Sharing the field among bonds: the XYZ model in a field on an infinite decorated chain of three sites per cell

Each site has a spin ½ with Pauli matrices X, Y, Z, and a string is a product of these. H is the sum of h over all shifts of the site numbers by multiples of 3. Enclose the ground-state energy per cell, e₀, for
  (a) h = −4X₁X₃ − Y₁Y₃ − 4X₂X₃ − Y₂Y₃ − 4X₃X₅ − Y₃Y₅ − 8X₃X₆ − 2Y₃Y₆ − 2Z₁ − 4Z₂ − 14Z₃
  (b) h = −3X₁X₃ − Y₁Y₃ − 3X₂X₃ − Y₂Y₃ − 3X₃X₅ − Z₃Z₅ − 3X₃X₆ − Z₃Z₆ − 4Z₁ − 4Z₂ − 6Z₃
  (c) h = −3X₁X₃ + 2Z₁Z₃ − 3X₂X₃ + Y₂Y₃ + 2Z₂Z₃ − 3X₃X₅ − 3X₃X₆ + 2Z₃Z₆ − 6Z₁ − 6Z₂ − 6Z₃
  (d) h = −3X₁X₃ + Z₁Z₃ − 4X₂X₃ − Y₂Y₃ − 7X₃X₅ − Y₃Y₅ + Z₃Z₅ − 8X₃X₆ − 2Y₃Y₆ − 2Z₁ − 6Z₂ − 16Z₃

Bounds are rounded outwards (lower ones down, upper ones up). Percentages come from the rounded numbers as printed.

(a) Giving each term its own lowest eigenvalue, e₀ ≥ −45. On one bond, ZZ = q = ±1 is conserved, so YY = −qXX and the second Z is q times the first. That leaves two anticommuting strings, so xXX + yYY + zZZ with fields −b and −b′ has the lowest level qz − √((x − qy)² + (b + qb′)²), listed below for q = 1 and then −1. Each site's field may be divided among its bonds so as to raise the total. Split h, up to shifts, into the left sides of
  −4X₁X₃ − Y₁Y₃ − 2Z₁ − 2Z₃ ≥ min(−√(3² + 4²), −√(5² + 0²)) = −5
  −4X₂X₃ − Y₂Y₃ − 2Z₂ − 2Z₃ ≥ −5
  −4X₃X₅ − Y₃Y₅ − 2Z₃ − 2Z₅ ≥ −5
  −8X₃X₆ − 2Y₃Y₆ − 4Z₃ − 4Z₆ ≥ min(−√(6² + 8²), −√(10² + 0²)) = −10
So e₀ ≥ −25.

Both values of q tie on every bond, as these fields are tuned to make a product state exact. With ⟨Z⟩ = 1/2 and ⟨X⟩ = √3/2 on every site, ⟨h⟩ = −20·(3/4) − 20·(1/2) = −25. The bounds meet, so e₀ = −25.

(b) Term by term, e₀ ≥ −30. Split h, up to shifts, into the left sides of
  −3X₁X₃ − Y₁Y₃ − 4Z₁ − Z₃ ≥ min(−√(2² + 5²), −√(4² + 3²)) = −√29
  −3X₂X₃ − Y₂Y₃ − (3/2)Z₂ − 2Z₃ ≥ min(−√(2² + (7/2)²), −√(4² + (1/2)²)) = −√65/2
  −3X₃X₅ − Z₃Z₅ − (5/2)Z₅ ≥ min(−1 − √(3² + (5/2)²), 1 − √(3² + (5/2)²)) = −1 − √61/2
  −3X₃X₆ − Z₃Z₆ − 2Z₃ − Z₆ ≥ min(−1 − √(3² + 3²), 1 − √(3² + 1²)) = −1 − 3√2
So e₀ ≥ −2 − 3√2 − √29 − √61/2 − √65/2 ≥ −19.5641.

For an upper bound, take these blocks side by side (unnormalized, with Z = 1 on ↑), repeated every three sites:
  4|↑⟩ − |↓⟩ on site 1, with ⟨X₁⟩ = −8/17, ⟨Y₁⟩ = 0, ⟨Z₁⟩ = 15/17
  7|↑↑⟩ − 3|↑↓⟩ − 3|↓↑⟩ + 2|↓↓⟩ on sites 3 and 5, with ⟨X₃⟩ = ⟨X₅⟩ = −54/71, ⟨Y₃⟩ = ⟨Y₅⟩ = 0, ⟨Z₃⟩ = ⟨Z₅⟩ = 45/71, ⟨X₃X₅⟩ = 46/71, ⟨Z₃Z₅⟩ = 35/71
A term's mean is the product of its parts' means in the blocks. This gives ⟨h⟩ = −3·(−8/17)·(−54/71) − 3·(−54/71)·(−54/71) − 3·(46/71) − 35/71 − 3·(−54/71)·(−54/71) − (45/71)·(45/71) − 4·(15/17) − 4·(45/71) − 6·(45/71) ≤ −17.2502.

Hence −19.5641 ≤ e₀ ≤ −17.2502, a gap of 13% of the trial energy's depth below the spectrum's mean (at 0). A ring of 12 sites gives −17.616 (uncertified).

(c) Term by term, e₀ ≥ −37. Split h, up to shifts, into the left sides of
  −3X₁X₃ + 2Z₁Z₃ − 6Z₁ − 2Z₃ ≥ min(2 − √(3² + 8²), −2 − √(3² + 4²)) = −7
  −3X₂X₃ + Y₂Y₃ + 2Z₂Z₃ − 3Z₂ − 2Z₃ ≥ min(2 − √(4² + 5²), −2 − √(2² + 1²)) = 2 − √41
  −3X₃X₅ − 3Z₅ ≥ min(−√(3² + 3²), −√(3² + 3²)) = −3√2
  −3X₃X₆ + 2Z₃Z₆ − Z₃ − Z₆ ≥ min(2 − √(3² + 2²), −2 − √(3² + 0²)) = −5
So e₀ ≥ −10 − 3√2 − √41 ≥ −20.6458.

For an upper bound, take these blocks side by side, repeated every three sites:
  4|↑⟩ + |↓⟩ on site 1, with ⟨X₁⟩ = 8/17, ⟨Z₁⟩ = 15/17
  5|↑⟩ + 2|↓⟩ on site 2, with ⟨X₂⟩ = 20/29, ⟨Y₂⟩ = 0, ⟨Z₂⟩ = 21/29
  5|↑⟩ + 4|↓⟩ on site 3, with ⟨X₃⟩ = 40/41, ⟨Y₃⟩ = 0, ⟨Z₃⟩ = 9/41
This gives ⟨h⟩ = −3·(8/17)·(40/41) + 2·(15/17)·(9/41) − 3·(20/29)·(40/41) + 2·(21/29)·(9/41) − 3·(40/41)·(20/29) − 3·(40/41)·(40/41) + 2·(9/41)·(9/41) − 6·(15/17) − 6·(21/29) − 6·(9/41) ≤ −18.4241.

Hence −20.6458 ≤ e₀ ≤ −18.4241, a gap of 12% of the trial energy's depth below the spectrum's mean (at 0). A ring of 12 sites gives −18.597.

(d) Term by term, e₀ ≥ −52. Split h, up to shifts, into the left sides of
  −3X₁X₃ + Z₁Z₃ − 2Z₁ − 2Z₃ ≥ min(1 − √(3² + 4²), −1 − √(3² + 0²)) = −4
  −4X₂X₃ − Y₂Y₃ − 2Z₂ − 2Z₃ ≥ min(−√(3² + 4²), −√(5² + 0²)) = −5
  −7X₃X₅ − Y₃Y₅ + Z₃Z₅ − 4Z₃ − 4Z₅ ≥ min(1 − √(6² + 8²), −1 − √(8² + 0²)) = −9
  −8X₃X₆ − 2Y₃Y₆ − 4Z₃ − 4Z₆ ≥ min(−√(6² + 8²), −√(10² + 0²)) = −10
So e₀ ≥ −28.

With ⟨Z⟩ = 1/2 and ⟨X⟩ = √3/2 on every site, ⟨h⟩ = −22·(3/4) + 2·(1/4) − 24·(1/2) = −28. The bounds meet, so e₀ = −28.